Five electrons on a sphere

Five electrons move on a continuous sphere of radius R = 0.5 bohr. In units of R and ħ²/mR², and with angular momenta l, H = Σ½lᵢ² + ΣV over ten pairs, with V = 0.5/r along the chord r. E is the lowest level of symmetry ²Dᵉ.

Bounds are rounded outwards (lower ones down, upper ones up). Gaps come from the printed numbers.

Shells l = 0, 1, 2, 3, … have energies 0, 1, 3, 6, … This symmetry first occurs in the configuration sp⁴, and has 1, 3, 3, 11, 6, 6, 13, … multiplets at kinetic energies 4, 5, 7, 8, 9, 10, 11, … So r ≤ 2 gives E ≥ 4 + 10 × 0.25 = 6.5.

In Legendre polynomials 1/r = ΣPₖ and r = 4/3 − (4/5)P₁ − (4/21)P₂ − … By exchange symmetry and angular momentum J, that state and the first of some other symmetries have these numbers of pairs.
pair | J | ⟨1/r⟩ = ⟨P₀⟩ + ⟨P₁⟩ + … | ⟨r⟩ | ²Dᵉ | ⁴Pᵉ | ²Pᵉ | ²Sᵉ
sp, antisymmetric | 1 | 1 − 1/3 = 2/3 | 8/5 | 3 | 7/2 | 2 | 3
sp, symmetric | 1 | 1 + 1/3 = 4/3 | 16/15 | 1 | 1/2 | 2 | 1
p², antisymmetric | 1 | 1 + 0 − 1/5 = 4/5 | 48/35 | 3 | 4 | 4 | 3
p², symmetric | 0 | 1 + 0 + 2/5 = 7/5 | 44/35 | 1/3 | 1/3 | 1/3 | 4/3
p², symmetric | 2 | 1 + 0 + 1/25 = 26/25 | 232/175 | 8/3 | 5/3 | 5/3 | 5/3
For ²Dᵉ, first order is 4 + 0.5 × (2.0000 + 1.3333 + 2.4000 + 0.4667 + 2.7733), so E ≤ 8.487. Bazley's V ≥ Π(ΠV⁻¹Π)⁻¹Π, with Π projecting on this configuration, puts 1/⟨r⟩ for ⟨1/r⟩, giving 4 + 0.5 × (1.8750 + 0.9375 + 2.1875 + 0.2652 + 2.0115) ≈ 7.638, but the untouched levels start at 5, so only that much is proved.

Projecting V + c on all products under a kinetic cut leaves the others above cut − 10c. For example 1/(V + 1) ≈ 0.701 − 0.159P₁ − 0.102P₂ − 0.0707P₃ − … Against Rayleigh–Ritz there, relative to the Coulomb shift 4.31:
cut | multiplets | c | lower | upper | gap | time
8 | 7 | 0 | 7.860 | 8.381 | 12% | 50 ms
11 | 30 | 0.2 | 8.070 | 8.334 | 6.1% | 0.19 s
13 | 62 | 0.4 | 8.118 | 8.324 | 4.8% | 0.35 s
16 | 125 | 0.7 | 8.169 | 8.312 | 3.3% | 0.80 s
19 | 270 | 1 | 8.180 | 8.311 | 3.0% | 2.1 s
At the last cut c = 0 would give 8.126. Altogether 8.180 ≤ E ≤ 8.311. In the trial state's main configurations, the projected (and trial) state has weight 0.942 (0.918) in sp⁴, 0.045 (0.062) in s²p²d, 0.006 (0.008) in sp²d², 0.005 (0.007) in p⁴d and 0.001 (0.002) in sp³f, and its pairs average P₁ ≈ −0.109 (−0.114), P₂ ≈ −0.045 (−0.049) and P₃ ≈ −0.002 (−0.004).

The same method encloses those other symmetries' lowest levels.
symmetry | first in | first order | lowest level | against E
⁴Pᵉ | sp⁴ | 4 + 0.5 × (2.3333 + 0.6667 + 3.2000 + 0.4667 + 1.7333) ≈ 8.200 | [7.994, 8.089] | 0.091 to 0.317 below
²Pᵉ | sp⁴ | 4 + 0.5 × (1.3333 + 2.6667 + 3.2000 + 0.4667 + 1.7333) ≈ 8.700 | [8.34, 8.52] | 0.029 to 0.340 above
²Sᵉ | sp⁴ | 4 + 0.5 × (2.0000 + 1.3333 + 2.4000 + 1.8667 + 1.7333) ≈ 8.667 | [8.3117, 8.5102] | 0.0007 to 0.3302 above